Raising a lower bound a few operators at a time: the π electrons of oxazole with its C4–H8 bond stretched to 2.50 Å

Oxazole (C₃H₃NO, SMILES c1cocn1, with its heavy atoms numbered from the left), with its C4–H8 bond stretched from 1.07 to 2.50 Å. Bond lengths in Å: C1–C2 1.36; C4–N 1.29. We keep 6 electrons in 5 localized RHF/6-31G orbitals, and freeze the other 30. Filled in the mean field: 1 = p(O), 2 = π(C4–N), 3 = π(C1–C2). Empty: 4 = π*(C4–N), 5 = π*(C1–C2).

Let a_p and b_p remove an up and a down electron from orbital p, and E_pq = a_p†a_q + b_p†b_q. Then H = Σ h_pq E_pq + ½ Σ (pq|rs) (E_pq E_rs − δ_qr E_ps) is defined by these rounded integrals, with h_pq = h_qp and (pq|rs) = (qp|rs) = (rs|pq). Any others are set to zero. That can drop small repulsion integrals, apart from their mean field, which we add to h. With that and the rounding, this H is only a model of the active space. Energies are in millihartree.
h11 = −2404, h22 = −2061, h33 = −1953, h44 = −1753, h55 = −1670, h12 = −57, h13 = −76, h14 = 64, h15 = −65, h23 = −61, h24 = −7, h25 = 11, h34 = 14, h35 = 30, h45 = 54
(11|11) = 679, (11|22) = 278, (11|33) = 287, (11|44) = 359, (11|55) = 314, (22|22) = 491, (22|33) = 275, (22|44) = 465, (22|55) = 294, (33|33) = 439, (33|44) = 270, (33|55) = 442, (44|44) = 491, (44|55) = 286, (55|55) = 467
(12|12) = 11, (13|13) = 11, (14|14) = 58, (15|15) = 35, (23|23) = 17, (24|24) = 132, (25|25) = 30, (34|34) = 22, (35|35) = 125, (45|45) = 28
(11|12) = 9, (11|13) = 13, (11|14) = −119, (11|15) = 95, (11|23) = −20, (11|24) = 50, (11|34) = −8, (11|35) = −45, (11|45) = −55, (22|13) = −17, (22|14) = 48, (22|15) = 6, (22|23) = 6, (22|24) = −54, (22|25) = −59, (22|34) = −39, (22|35) = 30, (22|45) = 44, (33|12) = −12, (33|13) = 12, (33|15) = −36, (33|23) = 15, (33|24) = −12, (33|25) = 40, (33|34) = 41, (44|12) = 16, (44|13) = −15, (44|14) = 32, (44|15) = 24, (44|23) = −13, (44|25) = −52, (44|34) = −48, (44|35) = 11, (44|45) = 20, (55|12) = −16, (55|13) = 11, (55|14) = −12, (55|15) = −32, (55|23) = 19, (55|24) = −29, (55|25) = 38, (55|34) = 41
(12|14) = 7, (12|23) = −10, (12|24) = 33, (12|34) = −9, (12|45) = −7, (13|14) = −8, (13|34) = 8, (13|35) = −31, (13|45) = −9, (14|15) = −30, (14|25) = −12, (14|34) = −12, (14|35) = 11, (14|45) = 21, (15|24) = 8, (15|25) = −12, (15|34) = −11, (15|45) = −9, (23|24) = −30, (23|34) = 7, (23|35) = 33, (23|45) = 14, (24|25) = 22, (24|34) = −15, (24|35) = −11, (24|45) = −41, (25|34) = 18, (25|45) = −14, (34|35) = −7, (35|45) = 36

E₀ is the lowest energy of this finite-basis H for 6 electrons with total spin 0. ⟨H⟩ is linear in the moments γ_pq = ⟨E_pq⟩ and Γ(pq|rs) = ⟨E_pq E_rs⟩ − δ_qr γ_ps, the spin-free one- and two-electron reduced density matrices (RDMs). As H is real, we can take the state to be real, with γ_pq = γ_qp and Γ(pq|rs) = Γ(rs|pq) = Γ(qp|sr). Minimizing ⟨H⟩ over all values of the moments that meet a chosen set of necessary conditions is a semidefinite program, and gives a lower bound (the variational 2-RDM method, or bootstrap).

Our operators are the excitations E_pq, the triplet excitations M_pq = √6 b_p†a_q, the singlet pairs S_pq = b_q a_p + b_p a_q, the triplet pairs T_pq = √6 a_q a_p, the hole pairs S† and T†, and c_p = √2 a_p and c†. The square roots only clear fractions. Averaging a state over all directions of its spin leaves γ and Γ unchanged, so we always do so, for trial states too. Then γ and Γ determine the averages of our operators' products. Normal ordering gives
⟨E_pq†E_rs⟩ = δ_pr γ_qs + Γ(qp|rs)
⟨M_pq†M_rs⟩ = 3δ_pr γ_qs − Γ(qp|rs) − 2Γ(qs|rp)
⟨S_pq†S_rs⟩ = Γ(pr|qs) + Γ(ps|qr)
⟨T_pq†T_rs⟩ = Γ(pr|qs) − Γ(ps|qr)
For holes, add 2δ_pq w_rs + 2δ_rs w_pq − δ_ps w_rq − δ_rq w_ps to each Γ(pq|rs), where w = δ − γ.

The N-representability conditions that we impose are:
- Sum rules, two for the number of electrons and one for the total spin: Σ γ_pp = 6, Σ_r Γ(pq|rr) = 5γ_pq and Σ_r Γ(pr|rq) = −γ_pq.
- Box bounds: 0 ≤ γ_pp ≤ 2, 0 ≤ Γ(pp|qq) ≤ 4, and any other γ is within ±1 and Γ within ±2.
- ⟨A†A⟩ ≥ 0 for each single operator A above.
- The square O†O has ⟨O†O⟩ ≥ 0 for every real combination O of the operators in a chosen basis, so that their moment matrix ⟨A†B⟩ is positive semidefinite. It has a block for each type of operator, and the constant 1 counts as type E. Complete blocks give the P (S, T), Q (S†, T†) and G (E, M) conditions.

This H is small enough to diagonalize, so we do that first. To make a trial state, we take the main kets of the exact lowest state, and optimize and round their amplitudes. This trial state, which we don't normalize, gives an upper bound. In its kets, pq creates the singlet pair a_p†b_q† + a_q†b_p†, and pp creates a_p†b_p†.
ψ = 200|11 22 33⟩ − 35|11 22 55⟩ − 33|11 33 44⟩ − 8|11 23 44⟩ − 8|22 33 44⟩ − 7|11 25 34⟩ + 6|11 44 55⟩ + 5|11 22 45⟩ − 5|11 33 45⟩ + 5|22 33 45⟩ − 5|22 33 55⟩ − 4|11 22 44⟩ − 3|11 33 55⟩ − 3|14 22 35⟩ + 3|14 25 33⟩ + 2|11 22 34⟩ + 2|11 24 33⟩ − 2|11 25 33⟩ − 2|12 33 55⟩ − 2|13 22 44⟩ − 2|13 22 55⟩ + |11 25 44⟩ + |15 22 34⟩ + |22 44 55⟩ + |33 44 55⟩
Its energy is U ≈ −8003.340, and its correlation energy, counted from its first ket, is 58. The orbitals hold 1.99, 1.94, 1.93, 0.07 and 0.07 electrons. By the gap we mean U minus the lower bound, and by a gain or loss a rise or fall of the lower bound. We also solve with complete blocks beforehand, and use that bound and E₀ to judge our progress and decide when to stop.

We start from 73 operators, and add 6 by a quick search that, after each solve, takes the candidate with the highest estimated gain per operator. That gives this basis:
Block E: all but E11, E12, E13, E14, E15, E21, E31, E41 and E51
Block M: all but M11, M21, M41 and M51
Block S: all but S11, S12, S13, S14 and S15
Block S†: all but S12†, S13†, S14† and S15†
Block T: all but T12, T13, T14 and T15
Block T†: all but T12†, T13†, T14† and T15†
Block c: all but c1
Block c†: all but c1†
The bound is then −8089.7.

At each step we look for single operators or small groups that would rule out the current minimizer, and shortlist them, mainly by cheap estimates that use ψ. We try each candidate by solving again, and keep the one that raises the bound most per operator. Those that we show or work through are picked afterwards: the winner, and a sample that favours large gains and violations. Choices are made before rounding, and ties or very near ties are broken arbitrarily. Gains, losses and computed bounds follow from the rounded gaps, so a very small gain or loss shows as zero. Moments, matrix entries, weights and other diagnostics are each rounded from unrounded values, so they can disagree in the last digits, or show as zero when small. Numbers are computed in floating point unless they are called proved. Proved bounds are rounded outwards, and the windows between them come from the printed numbers, as do percentages. By the minimizer we mean the optimal moments, taken near their analytic centre if they aren't unique.

The dual solution is a certificate: it writes ⟨H⟩ as the bound plus nonnegative terms, such as weighted squares. A term's slack is its value in ψ, so the slacks add up to the gap and show where the bound, or ψ, falls short. In a tight certificate, an operator's square can therefore have a large weight only if the operator nearly annihilates ψ. A certificate's split into squares isn't unique, so squares that we quote in different places can come from different splits.

Step 1. The gap is 86.4. We try 32 candidates.
Slack in each block or other part of the certificate, leaving out any that rounds to zero: E 11, M 52, S† 22, T† 1.
The off-diagonal moments that lower the minimizer's energy most, relative to ψ, are Γ(14|22) = −0.60 (0.00 in ψ; coefficient 96 in ⟨H⟩, counting every term with this moment), Γ(35|53) = −0.16 (−0.01 in ψ; coefficient 125 in ⟨H⟩) and Γ(35|35) = −0.48 (−0.33 in ψ; coefficient 125 in ⟨H⟩).
As a check, we then solve for each operator not yet in block E, with these gains: E11 → 0.0; E12 → 6.4; E13 → 4.7; E14 → 48.4; E15 → 23.8; E21 → 8.9; E31 → 6.6; E41 → 37.4; E51 → 16.2.
And for each not yet in block M: M11 → 0.0; M21 → 19.0; M41 → 4.7; M51 → 5.1.
And for each not yet in block S: S11 → 0.4; S12 → 0.3; S13 → 0.6; S14 → 0.0; S15 → 0.6.
And for each not yet in block S†: S12† → 18.3; S13† → 7.1; S14† → 16.3; S15† → 7.8.
And for each not yet in block T: T12 → 1.1; T13 → 1.2; T14 → 0.0; T15 → 0.2.
And for each not yet in block T†: T12† → 18.6; T13† → 12.6; T14† → 2.4; T15† → 4.2.
The best of these is also the best of our candidates. We keep E14, which moves an electron from π*(C4–N) to p(O). Since E14 puts an electron into the nearly full p(O), it nearly annihilates ψ, and its square averages to only 0.0084 there. The new certificate has E14 in the square of E14 + 0.73 E22 + 0.65 E44 − 1.78 + …, with weight 84.

Step 2. The gap is 38.0. We try 29 candidates.
Terms with most slack, taking at most one from each block: the square of M22 + 0.68 M44 + 0.67 M55 − 0.67 M14 + … with weight 69 has 8; the square of E14 + 0.86 E22 + 0.73 E44 − 2.24 + … with weight 80 has 7.
Off the diagonal, the energy is lowered most by Γ(15|33) = 0.18 (0.00 in ψ; coefficient −72 in ⟨H⟩), Γ(14|22) = −0.12 (0.00 in ψ; coefficient 96 in ⟨H⟩) and Γ(14|14) = −0.24 (−0.08 in ψ; coefficient 58 in ⟨H⟩).
As a check, we then solve for each operator not yet in block E, with these gains: E11 → 0.0; E12 → 4.2; E13 → 3.2; E15 → 12.3; E21 → 3.3; E31 → 1.4; E41 → 6.4; E51 → 9.3.
And for each not yet in block M: M11 → 0.0; M21 → 4.8; M41 → 5.6; M51 → 1.9.
And for each not yet in block S: S11 → 0.5; S12 → 0.7; S13 → 1.0; S14 → 0.6; S15 → 1.4.
And for each not yet in block S†: S12† → 5.2; S13† → 5.2; S14† → 8.2; S15† → 4.7.
And for each not yet in block T†: T12† → 0.6; T13† → 2.9; T14† → 5.0; T15† → 1.1.
The best of these is also the best of our candidates. We keep E15, which moves an electron from π*(C1–C2) to p(O). Since E15 puts an electron into the nearly full p(O), it nearly annihilates ψ, and its square averages to only 0.0044 there. The new certificate has E15 in the square of E15 − 0.78 E55 − 0.62 E33 + 1.51 + …, with weight 62.

If a square averages to −v at the minimizer, forcing it up to zero should raise the bound by about kv²/2, where k is its stiffness. A new operator often gains more than that, since it allows other squares too. One extra solve gives the stiffness of every square: 1/k = gᵀ(∇²Φ)⁻¹g, where g is the gradient of that average with respect to the independent moments, and Φ = −μ Σ log det is the interior-point solver's barrier, summed over the blocks and scalar inequalities, at the central path's point with μ = gap/200.

Step 3. The gap is 25.65. We try 25 candidates, and show 9.
Slack by part: E 8.9, M 10.4, S 0.4, S† 5.7, T† 0.3.
(a) The minimizer has γ12 = 0.04 (0.00 in ψ; coefficient −114 in ⟨H⟩) and γ22 = 1.90 (1.94 in ψ). For A = M22, B = M21 and C = M12,
⟨A†A⟩ = 3γ22 − 3Γ(22|22) = 0.04
⟨A†B⟩ = 3γ12 − 3Γ(12|22) = 0.109, ⟨B†B⟩ = 3γ11 − 2Γ(11|22) − Γ(12|21) = 0.19
⟨A†C⟩ = −3Γ(12|22) = −0.013, ⟨B†C⟩ = −3Γ(12|12) = −0.112, ⟨C†C⟩ = 3γ22 − 2Γ(11|22) − Γ(12|21) = 0.07
So O = A − 0.8B − 0.7C has ⟨O†O⟩ = −0.086, against 0.12 in ψ.
Adding M21 would give the enlarged matrix the lowest eigenvalue −0.093, whose eigenvector's square has stiffness 240, which suggests a gain of 1.0. It gains 3.85.
(b) The minimizer has γ44 = 0.14 (0.07 in ψ) and γ12 = 0.04 (0.00 in ψ; coefficient −114 in ⟨H⟩). For A = S24† and B = S14†,
⟨A†A⟩ = 2 − γ22 − γ44 + Γ(22|44) + Γ(24|42) = 0.00
⟨A†B⟩ = −γ12 + Γ(12|44) + Γ(14|42) = −0.048, ⟨B†B⟩ = 2 − γ11 − γ44 + Γ(11|44) + Γ(14|41) = 0.01
So O = A + 0.9B has ⟨O†O⟩ = −0.078, against 0.0012 in ψ.
Adding S14† would give eigenvalue −0.089 and stiffness 850, so we expect 3.4. It gains 6.95.
Gains from other candidates: E12 → 3.63; E41 → 4.27; S11 → 0.17; S14 → 0.73; S15 → 0.68; T13† → 0.51; T14† → 4.11.
We keep S14†, which puts a singlet pair into p(O) and π*(C4–N). The new certificate has S14† in the square of S14† + 0.7 S24† − 0.59 S11† − 0.23 S25† + …, with weight 93, and its cross terms with S14† supply −221 of the coefficient −238 of Γ(11|14) in ⟨H⟩.

Step 4. The gap is 18.70. We try 23 candidates, and show 6.
Terms with most slack: the square of E15 − 0.75 E55 − 0.58 E33 + 0.73 + … with weight 68 has 4.1; the square of M33 + 0.94 M22 + 0.54 M44 + 0.51 M55 + … with weight 67 has 2.8.
Off the diagonal, the energy is lowered most by Γ(35|35) = −0.39 (−0.33 in ψ; coefficient 125 in ⟨H⟩), Γ(14|14) = −0.16 (−0.08 in ψ; coefficient 58 in ⟨H⟩) and Γ(24|24) = −0.350 (−0.316 in ψ; coefficient 132 in ⟨H⟩).
The minimizer has γ55 = 0.11 (0.07 in ψ). For A = T15† and B = T35†,
⟨A†A⟩ = 6 − 3γ11 − 3γ55 + Γ(11|55) − Γ(15|51) = 0
⟨A†B⟩ = −3γ13 + Γ(13|55) − Γ(15|53) = −0.068, ⟨B†B⟩ = 6 − 3γ33 − 3γ55 + Γ(33|55) − Γ(35|53) = 0.02
So O = A + 0.9B has ⟨O†O⟩ = −0.11, against 0.020 in ψ.
Adding T15† would give eigenvalue −0.087 and stiffness 390, so we expect 1.5. It gains 2.19.
Other candidates:
add | lowest eigenvector of the enlarged matrix | eigenvalue −v | eigenvector's square in ψ | k | kv²/2 | gain
E21 | 0.4 E35 + 0.4 E24 + 0.4 E21 − 0.3 E55 + … | −0.011 | 0.020 | 2400 | 0.15 | 0.49
E31 | 0.4 E31 − 0.4 E44 − 0.4 E22 + 0.3 E55 + … | −0.019 | 0.019 | 1600 | 0.29 | 1.07
M21 | 0.6 M22 − 0.5 M21 − 0.5 M12 + 0.3 M35 + … | −0.066 | 0.049 | 420 | 0.91 | 2.13
S15 | 0.6 S55 + 0.5 S34 − 0.4 S15 + 0.4 S25 + … | −0.016 | 0.021 | 1800 | 0.23 | 0.35
S15† | 0.7 S15† + 0.4 S11† + 0.4 S35† − 0.3 S34† + … | −0.041 | 0.0052 | 1700 | 1.4 | 2.81
We keep S15†, which puts a singlet pair into p(O) and π*(C1–C2).

Step 5. The gap is 15.89. We try 23 candidates, and show 11.
(a) The minimizer has γ12 = 0.026 (0.002 in ψ; coefficient −114 in ⟨H⟩) and γ22 = 1.919 (1.936 in ψ). For A = M22, B = M12 and C = M21,
⟨A†A⟩ = 3γ22 − 3Γ(22|22) = 0.031
⟨A†B⟩ = −3Γ(12|22) = 0.009, ⟨B†B⟩ = 3γ22 − 2Γ(11|22) − Γ(12|21) = 0.06
⟨A†C⟩ = 3γ12 − 3Γ(12|22) = 0.087, ⟨B†C⟩ = −3Γ(12|12) = −0.083, ⟨C†C⟩ = 3γ11 − 2Γ(11|22) − Γ(12|21) = 0.20
So O = A − 0.7B − 0.6C has ⟨O†O⟩ = −0.054, against 0.079 in ψ.
Adding M21 would give eigenvalue −0.058 and stiffness 520, so we expect 0.87. It gains 1.80.
(b) The minimizer has Γ(12|33) = 0.07 (0.00 in ψ; coefficient −24 in ⟨H⟩) and γ22 = 1.919 (1.936 in ψ). For A = E12, B = E22, C = E33 and D = E55,
⟨A†A⟩ = γ22 + Γ(12|21) = 0.012
⟨A†B⟩ = Γ(12|22) = −0.003, ⟨B†B⟩ = γ22 + Γ(22|22) = 3.83
⟨A†C⟩ = Γ(12|33) = 0.068, ⟨B†C⟩ = Γ(22|33) = 3.70, ⟨C†C⟩ = γ33 + Γ(33|33) = 3.82
⟨A†D⟩ = Γ(12|55) = 0.025, ⟨B†D⟩ = Γ(22|55) = 0.14, ⟨C†D⟩ = Γ(33|55) = 0.04, ⟨D†D⟩ = γ55 + Γ(55|55) = 0.18
So O = A + 0.3B − 0.3C − 0.3D has ⟨O†O⟩ = −0.025, against 0.018 in ψ.
Adding E12 would give eigenvalue −0.039 and stiffness 1800, so we expect 1.4. It gains 2.28.
Gains from other candidates: E31 → 0.48; E41 → 2.20; M41 → 1.04; S11 and S12 → 1.06; S13 → 0.45; S12† → 1.70; S13† → 1.85; T14† → 2.01; T15† → 1.28.
We keep E12, which moves an electron from π(C4–N) to p(O).

Step 6. The gap is 13.61. We try 23 candidates, and show 10.
Slack by part: E 6.4, M 4.0, S 0.2, S† 2.8, T† 0.2.
Terms with most slack: the square of E15 + 0.9 E44 + 0.88 E14 − 0.81 E55 + … with weight 42 has 2.5; the square of M33 + 0.71 M22 + 0.62 M15 − 0.48 M24 + … with weight 44 has 2.0; the square of S11† − 0.18 S14† + 0.12 S33† + 0.12 S22† + … with weight 168 has 1.7.
(a) The minimizer has Γ(14|34) = 0.13 (0.02 in ψ; coefficient −24 in ⟨H⟩) and Γ(11|33) = 3.79 (3.84 in ψ). For A = S13†, B = S22† and C = S44†,
⟨A†A⟩ = 2 − γ11 − γ33 + Γ(11|33) + Γ(13|31) = 0.005
⟨A†B⟩ = 2Γ(12|32) = −0.008, ⟨B†B⟩ = 4 − 4γ22 + 2Γ(22|22) = 0.13
⟨A†C⟩ = 2Γ(14|34) = 0.25, ⟨B†C⟩ = 2Γ(24|24) = −0.67, ⟨C†C⟩ = 4 − 4γ44 + 2Γ(44|44) = 3.76
So O = A − 0.7B − 0.2C has ⟨O†O⟩ = −0.057, against 0.024 in ψ.
Adding S13† would give eigenvalue −0.054 and stiffness 430, so we expect 0.63. It gains 1.34.
(b) The minimizer has Γ(14|35) = −0.15 (−0.07 in ψ; coefficient 22 in ⟨H⟩) and Γ(35|35) = −0.357 (−0.335 in ψ; coefficient 125 in ⟨H⟩). For A = E35, B = E34, C = E53 and D = E41,
⟨A†A⟩ = γ55 + Γ(35|53) = 0.0752
⟨A†B⟩ = γ45 + Γ(34|53) = −0.0103, ⟨B†B⟩ = γ44 + Γ(34|43) = 0.038
⟨A†C⟩ = Γ(35|35) = −0.3569, ⟨B†C⟩ = Γ(34|35) = 0.040, ⟨C†C⟩ = γ33 + Γ(35|53) = 1.903
⟨A†D⟩ = Γ(14|35) = −0.154, ⟨B†D⟩ = Γ(14|34) = 0.127, ⟨C†D⟩ = Γ(14|53) = 0.036, ⟨D†D⟩ = γ11 + Γ(14|41) = 1.91
So O = A − 0.2B + 0.2C + 0.1D has ⟨O†O⟩ = −0.0043, against 0.013 in ψ.
Adding E41 would give eigenvalue −0.034 and stiffness 2500, so we expect 1.4. It gains 2.37.
Gains from other candidates: E31 → 0.43; E51 → 1.11; M41 → 0.95; S11 and S12 → 0.81; S11 and S13 → 0.80; S13 → 0.31; S12† → 1.02; T15† → 0.52.
We keep E41, which moves an electron from p(O) to π*(C4–N).

Step 7. The gap is 11.24. We try 21 candidates, and show 8.
(a) The minimizer has γ44 = 0.090 (0.073 in ψ) and γ55 = 0.092 (0.071 in ψ). For A = T24† and B = T15†,
⟨A†A⟩ = 6 − 3γ22 − 3γ44 + Γ(22|44) − Γ(24|42) = 0.006
⟨A†B⟩ = Γ(12|54) − Γ(14|52) = 0.030, ⟨B†B⟩ = 6 − 3γ11 − 3γ55 + Γ(11|55) − Γ(15|51) = 0.009
So O = A − 0.9B has ⟨O†O⟩ = −0.041, against 0.017 in ψ.
Adding T15† would give eigenvalue −0.031 and stiffness 780, so we expect 0.37. It gains 0.50.
(b) The minimizer has Γ(14|34) = 0.11 (0.02 in ψ; coefficient −24 in ⟨H⟩) and Γ(11|33) = 3.80 (3.84 in ψ). For A = S13†, B = S22† and C = S44†,
⟨A†A⟩ = 2 − γ11 − γ33 + Γ(11|33) + Γ(13|31) = 0.005
⟨A†B⟩ = 2Γ(12|32) = −0.008, ⟨B†B⟩ = 4 − 4γ22 + 2Γ(22|22) = 0.127
⟨A†C⟩ = 2Γ(14|34) = 0.21, ⟨B†C⟩ = 2Γ(24|24) = −0.67, ⟨C†C⟩ = 4 − 4γ44 + 2Γ(44|44) = 3.78
So O = A − 0.8B − 0.2C has ⟨O†O⟩ = −0.048, against 0.017 in ψ.
Adding S13† would give eigenvalue −0.048 and stiffness 500, so we expect 0.58. It gains 1.27.
Gains from other candidates: E13 → 0.54; E51 → 1.05; M41 and M51 → 1.89; S12 → 0.52; S12† → 1.00; T13† → 0.04.
We keep S13†, which puts a singlet pair into p(O) and π(C1–C2).

Step 8. The gap is 9.97. We try 19 candidates, and show 9.
Slack by part: E 4.1, M 3.4, S 0.2, S† 2.1, T† 0.2.
Terms with most slack: the square of E15 − 0.93 E55 + 0.92 E24 − 0.75 E33 + … with weight 45 has 1.9; the square of M33 + 0.97 M22 − 0.71 M24 + 0.61 M55 + … with weight 33 has 1.3; the square of S11† + 0.23 S15† + 0.2 S22† − 0.13 S13† + … with weight 148 has 1.2.
(a) The minimizer has Γ(15|25) = 0.143 (0.02 in ψ; coefficient −24 in ⟨H⟩), Γ(35|35) = −0.356 (−0.335 in ψ; coefficient 125 in ⟨H⟩), Γ(11|22) = 3.83, Γ(12|21) = −1.92, Γ(13|23) = 0.00, Γ(33|33) = 1.91 and Γ(55|55) = 0.074. For O = S55 + 0.2 S33 − 0.1 S12,
⟨O†O⟩ = 2Γ(55|55) + 0.08Γ(33|33) + 0.01[Γ(11|22) + Γ(12|21)] + 0.8Γ(35|35) − 0.4Γ(15|25) − 0.08Γ(13|23) = 0.148 + 0.153 + 0.019 − 0.285 − 0.057 + 0.000 = −0.022, against 0.020 in ψ.
Adding S12 would give eigenvalue −0.038 and stiffness 830, so we expect 0.60. It gains 0.69.
(b) The minimizer has Γ(15|25) = 0.14 (0.02 in ψ; coefficient −24 in ⟨H⟩) and Γ(14|52) = −0.016 (−0.004 in ψ; coefficient −24 in ⟨H⟩). For A = E14, B = E25, C = E34 and D = E51,
⟨A†A⟩ = γ44 + Γ(14|41) = 0.0252
⟨A†B⟩ = Γ(14|52) = −0.0162, ⟨B†B⟩ = γ55 + Γ(25|52) = 0.031
⟨A†C⟩ = Γ(14|43) = −0.0114, ⟨B†C⟩ = Γ(25|43) = 0.0021, ⟨C†C⟩ = γ44 + Γ(34|43) = 0.034
⟨A†D⟩ = Γ(14|15) = 0.070, ⟨B†D⟩ = Γ(15|25) = 0.143, ⟨C†D⟩ = Γ(15|34) = 0.101, ⟨D†D⟩ = γ11 + Γ(15|51) = 1.91
So O = A + 0.9B + 0.6C − 0.1D has ⟨O†O⟩ = −0.011, against 0.018 in ψ.
Adding E51 would give eigenvalue −0.022 and stiffness 3000, so we expect 0.73. It gains 1.27.
Gains from other candidates: E13 → 0.15; M51 → 0.83; S11 → 0.27; S13 → 0.18; S14 → 0.05; S12† → 1.24; T13† → 0.08.
We keep E51, which moves an electron from p(O) to π*(C1–C2).

Step 9. The gap is 8.70. We try 19 candidates, and show 9.
(a) The minimizer has Γ(15|25) = 0.12 (0.02 in ψ; coefficient −24 in ⟨H⟩). For A = S12†, B = S33† and C = S55†,
⟨A†A⟩ = 2 − γ11 − γ22 + Γ(11|22) + Γ(12|21) = 0.007
⟨A†B⟩ = 2Γ(13|23) = −0.008, ⟨B†B⟩ = 4 − 4γ33 + 2Γ(33|33) = 0.15
⟨A†C⟩ = 2Γ(15|25) = 0.23, ⟨B†C⟩ = 2Γ(35|35) = −0.72, ⟨C†C⟩ = 4 − 4γ55 + 2Γ(55|55) = 3.79
So O = A − 0.8B − 0.2C has ⟨O†O⟩ = −0.055, against 0.013 in ψ.
Adding S12† would give eigenvalue −0.044 and stiffness 370, so we expect 0.36. It gains 1.07.
(b) The minimizer has γ55 = 0.087 (0.071 in ψ) and γ44 = 0.087 (0.073 in ψ). For A = T15† and B = T24†,
⟨A†A⟩ = 6 − 3γ11 − 3γ55 + Γ(11|55) − Γ(15|51) = 0.007
⟨A†B⟩ = Γ(12|54) − Γ(14|52) = 0.020, ⟨B†B⟩ = 6 − 3γ22 − 3γ44 + Γ(22|44) − Γ(24|42) = 0.008
So O = A − B has ⟨O†O⟩ = −0.025, against 0.019 in ψ.
Adding T15† would give eigenvalue −0.015 and stiffness 1500, so we expect 0.17. It gains 0.22.
(c) The minimizer has γ44 = 0.087 (0.073 in ψ) and γ55 = 0.087 (0.071 in ψ). For A = T14† and B = T35†,
⟨A†A⟩ = 6 − 3γ11 − 3γ44 + Γ(11|44) − Γ(14|41) = 0.002
⟨A†B⟩ = Γ(13|45) − Γ(15|43) = 0.028, ⟨B†B⟩ = 6 − 3γ33 − 3γ55 + Γ(33|55) − Γ(35|53) = 0.020
So O = A − 0.7B has ⟨O†O⟩ = −0.027, against 0.019 in ψ.
Adding T14† would give eigenvalue −0.026 and stiffness 790, so we expect 0.27. It gains 0.32.
Gains from other candidates: E31 → 0.15; M41 and M51 → 1.19; M51 → 0.48; S11 → 0.26; S12 → 0.61; S13 → 0.16.
We keep S12†, which puts a singlet pair into p(O) and π(C4–N).

Step 10. The gap is 7.63. We try 20 candidates, and show 11.
(a) The minimizer has γ22 = 1.928 (1.936 in ψ) and Γ(12|12) = 0.020 (0.011 in ψ; coefficient 11 in ⟨H⟩). For A = E12, B = E21, C = E23 and D = E44,
⟨A†A⟩ = γ22 + Γ(12|21) = 0.00894
⟨A†B⟩ = Γ(12|12) = 0.01953, ⟨B†B⟩ = γ11 + Γ(12|21) = 0.0614
⟨A†C⟩ = Γ(12|32) = −0.01008, ⟨B†C⟩ = γ13 + Γ(12|23) = 0.0044, ⟨C†C⟩ = γ33 + Γ(23|32) = 0.0613
⟨A†D⟩ = Γ(12|44) = 0.0111, ⟨B†D⟩ = Γ(12|44) = 0.0111, ⟨C†D⟩ = Γ(23|44) = 0.0289, ⟨D†D⟩ = γ44 + Γ(44|44) = 0.157
So O = A − 0.3B + 0.2C − 0.1D has ⟨O†O⟩ = −0.00050, against 0.010 in ψ.
Adding E21 would give eigenvalue −0.0046 and stiffness 8400, so we expect 0.09. It gains 0.28.
(b) The minimizer has γ55 = 0.086 (0.071 in ψ) and γ44 = 0.087 (0.073 in ψ). For A = T15† and B = T24†,
⟨A†A⟩ = 6 − 3γ11 − 3γ55 + Γ(11|55) − Γ(15|51) = 0.007
⟨A†B⟩ = Γ(12|54) − Γ(14|52) = 0.024, ⟨B†B⟩ = 6 − 3γ22 − 3γ44 + Γ(22|44) − Γ(24|42) = 0.006
So O = A − B has ⟨O†O⟩ = −0.035, against 0.019 in ψ.
Adding T15† would give eigenvalue −0.019 and stiffness 1400, so we expect 0.25. It gains 0.28.
Gains from other candidates: E13 → 0.14; M41 → 0.15; M41 and M51 → 0.68; M51 → 0.33; S11 → 0.29; S12 and S13 → 0.38; S13 → 0.16; S15 → 0.05; T14† → 0.37.
We keep T14†, which puts a triplet pair into p(O) and π*(C4–N).

Step 11. The gap is 7.26. We try 20 candidates, and show 9.
Slack by part: E 2.6, M 1.9, S 0.4, S† 1.9, T† 0.5.
(a) The minimizer has γ44 = 0.086 (0.073 in ψ) and γ55 = 0.085 (0.071 in ψ). For A = T14†, B = T35† and C = T12†,
⟨A†A⟩ = 6 − 3γ11 − 3γ44 + Γ(11|44) − Γ(14|41) = 0.007
⟨A†B⟩ = Γ(13|45) − Γ(15|43) = 0.0075, ⟨B†B⟩ = 6 − 3γ33 − 3γ55 + Γ(33|55) − Γ(35|53) = 0.024
⟨A†C⟩ = −3γ24 + Γ(11|24) − Γ(12|41) = −0.0049, ⟨B†C⟩ = Γ(13|25) − Γ(15|23) = 0.0222, ⟨C†C⟩ = 6 − 3γ11 − 3γ22 + Γ(11|22) − Γ(12|21) = 0.026
So O = A − 0.9B + 0.8C has ⟨O†O⟩ = −0.010, against 0.028 in ψ.
Adding T12† would give eigenvalue −0.012 and stiffness 570, so we expect 0.04. It gains 0.17.
(b) The minimizer has γ44 = 0.086 (0.073 in ψ) and Γ(15|33) = −0.030 (0.000 in ψ; coefficient −72 in ⟨H⟩). For A = T24†, B = T13† and C = T35†,
⟨A†A⟩ = 6 − 3γ22 − 3γ44 + Γ(22|44) − Γ(24|42) = 0.007
⟨A†B⟩ = Γ(12|34) − Γ(14|32) = 0.014, ⟨B†B⟩ = 6 − 3γ11 − 3γ33 + Γ(11|33) − Γ(13|31) = 0.014
⟨A†C⟩ = Γ(23|45) − Γ(25|43) = −0.006, ⟨B†C⟩ = 3γ15 + Γ(13|35) − Γ(15|33) = 0.012, ⟨C†C⟩ = 6 − 3γ33 − 3γ55 + Γ(33|55) − Γ(35|53) = 0.024
So O = A − 0.9B + 0.5C has ⟨O†O⟩ = −0.018, against 0.017 in ψ.
Adding T13† would give eigenvalue −0.014 and stiffness 920, so we expect 0.09. It gains 0.14.
(c) The minimizer has γ44 = 0.086 (0.073 in ψ) and γ55 = 0.085 (0.071 in ψ). For A = T24† and B = T15†,
⟨A†A⟩ = 6 − 3γ22 − 3γ44 + Γ(22|44) − Γ(24|42) = 0.007
⟨A†B⟩ = Γ(12|54) − Γ(14|52) = 0.024, ⟨B†B⟩ = 6 − 3γ11 − 3γ55 + Γ(11|55) − Γ(15|51) = 0.012
So O = A − 0.9B has ⟨O†O⟩ = −0.026, against 0.017 in ψ.
Adding T15† would give eigenvalue −0.023 and stiffness 1500, so we expect 0.40. It gains 0.69.
Gains from other candidates: E11, E13 and E31 → 0.29; E21 → 0.20; M21 → 0.13; M51 → 0.29; S11 → 0.33; S12 → 0.16.
We keep T15†, which puts a triplet pair into p(O) and π*(C1–C2).

Step 12. The gap is 6.57. We try 19 candidates, and show 8.
Off the diagonal, the energy is lowered most by Γ(11|14) = 0.011 (0.000 in ψ; coefficient −238 in ⟨H⟩), Γ(24|24) = −0.334 (−0.316 in ψ; coefficient 132 in ⟨H⟩) and Γ(11|15) = −0.012 (0.000 in ψ; coefficient 190 in ⟨H⟩).
add | eigenvector | −v | in ψ | k | kv²/2 | gain
E21 | 0.6 E12 − 0.4 E24 + 0.4 E23 − 0.3 E21 + … | −0.0044 | 0.0091 | 7100 | 0.07 | 0.28
M41, M51 | 0.7 M14 + 0.5 M24 − 0.4 M15 − 0.1 M13 + … | −0.013 | 0.0086 | 2300 | 0.19 | 0.66
S11 | 0.8 S44 + 0.5 S55 + 0.1 S22 + 0.06 S11 + … | −0.013 | 0.0057 | 5000 | 0.42 | 0.31
S11, S12, S13 | 0.7 S44 + 0.6 S55 + 0.1 S22 + 0.1 S33 + … | −0.025 | 0.010 | 3400 | 1.1 | 0.82
S11, S13 | 0.8 S44 + 0.5 S55 + 0.2 S22 + 0.1 S33 + … | −0.020 | 0.0064 | 3700 | 0.74 | 0.57
S15 | 0.7 S55 + 0.4 S35 + 0.3 S34 − 0.2 S15 + … | −0.0042 | 0.0089 | 9900 | 0.09 | 0.08
T12† | 0.5 T12† + 0.5 T14† + 0.5 T24† − 0.4 T35† + … | −0.0070 | 0.0029 | 2400 | 0.06 | 0.19
T13† | 0.7 T13† − 0.5 T24† − 0.5 T35† − 0.2 T25† + … | −0.017 | 0.0038 | 1000 | 0.14 | 0.24
We keep M41 and M51.

Step 13. The gap is 5.91. We try 17 candidates, and show 9.
add | eigenvector | −v | in ψ | k | kv²/2 | gain
E13 | 0.6 E15 + 0.4 E13 − 0.3 E14 + 0.3 E32 + … | −0.0022 | 0.0075 | 6000 | 0.01 | 0.04
E13, E21 | 0.5 E12 − 0.4 E13 − 0.3 E21 + 0.3 E23 + … | −0.0073 | 0.010 | 3500 | 0.09 | 0.26
E31 | 0.4 E14 + 0.4 E24 + 0.3 E12 + 0.2 E31 + … | −0.0037 | 0.012 | 7500 | 0.05 | 0.15
M21 | 0.6 M12 − 0.4 M22 + 0.4 M33 + 0.3 M21 + … | −0.0094 | 0.022 | 2200 | 0.10 | 0.20
S11 | 0.8 S44 + 0.6 S55 + 0.2 S24 + 0.06 S11 + … | −0.012 | 0.0059 | 4700 | 0.34 | 0.25
S11, S12, S13 | 0.7 S44 + 0.6 S55 + 0.1 S22 + 0.1 S33 + … | −0.025 | 0.010 | 3300 | 1.0 | 0.76
S11, S13 | 0.8 S44 + 0.6 S55 + 0.2 S22 + 0.1 S33 + … | −0.019 | 0.0063 | 3600 | 0.65 | 0.47
S14 | 0.5 S24 − 0.4 S45 − 0.4 S44 − 0.2 S14 + … | −0.0038 | 0.0069 | 15000 | 0.11 | 0.12
T13† | 0.7 T13† − 0.6 T24† − 0.4 T35† − 0.2 T25† + … | −0.016 | 0.0035 | 720 | 0.09 | 0.20
We keep S11, S12 and S13.

With 16 operators added, the bound is −8008.49 and the gap is 5.15. We stop here, because little is left to gain in this way.

To judge what completing one block would gain, we can add up kv²/2 over the negative eigenvectors that it would have at the last minimizer:
block | lowest eigenvalue | Σ kv²/2 | gain
E | −0.0046 | 0.13 | 0.27
M | −0.0073 | 0.07 | 0.11
S | −0.0032 | 0.21 | 0.26
T | 0.021 | 0 | 0.00
T† | −0.015 | 0.09 | 0.22
Completing every block, which gives all of P, Q and G, would leave a gap of 4.53. Adding the T1 and T2 conditions as well, ⟨O†O + OO†⟩ ≥ 0 for every cubic O, would leave 0.613.

The sum-of-squares certificate for the conditions that we chose, rounded to rational numbers and verified in exact arithmetic, proves E₀ ≥ −8008.50. These are some of its main squares:
weight | operator | slack
78 | E35 + 0.62 E22 + 0.5 E44 − 1.24 + … | 0.5
47 | E24 − 0.81 E55 − 0.78 E33 + 0.85 + … | 0.5
46 | S33† + 0.53 S13† − 0.37 S15† + 0.31 S23† + … | 0.1
45 | S44 + 0.28 S45 − 0.22 S25 + 0.19 S22 + … | 0.3
39 | S55 + 0.23 S35 + 0.19 S34 + 0.18 S33 + … | 0.2
31 | M24 + 0.48 M14 − 0.45 M22 − 0.39 M55 + … | 0.2
The sum E22 + E44 counts the electrons in π(C4–N) and π*(C4–N) together, and that number fluctuates much less than its parts: its variance is 0.017 in ψ, against 0.11 for E22 alone.
The sum E33 + E55 counts the electrons in π(C1–C2) and π*(C1–C2) together, and that number fluctuates much less than its parts: its variance is 0.014 in ψ, against 0.13 for E55 alone.
To see why S44 and S22 go together, note that S44|11 33 44⟩ = S22|11 22 33⟩. These kets have amplitudes −33 and 200 in ψ, so they cancel in S44 + 0.17 S22. Its square averages to 0.021 in ψ, against 0.12 for S44 alone.

With the trial state, we have proved −8008.50 ≤ E₀ ≤ −8003.33, a window of 5.17, or 8.9% of ψ's correlation energy. Our earlier diagonalization gave E₀ ≈ −8003.94, so the lower bound is off by 4.56 and the upper by 0.61.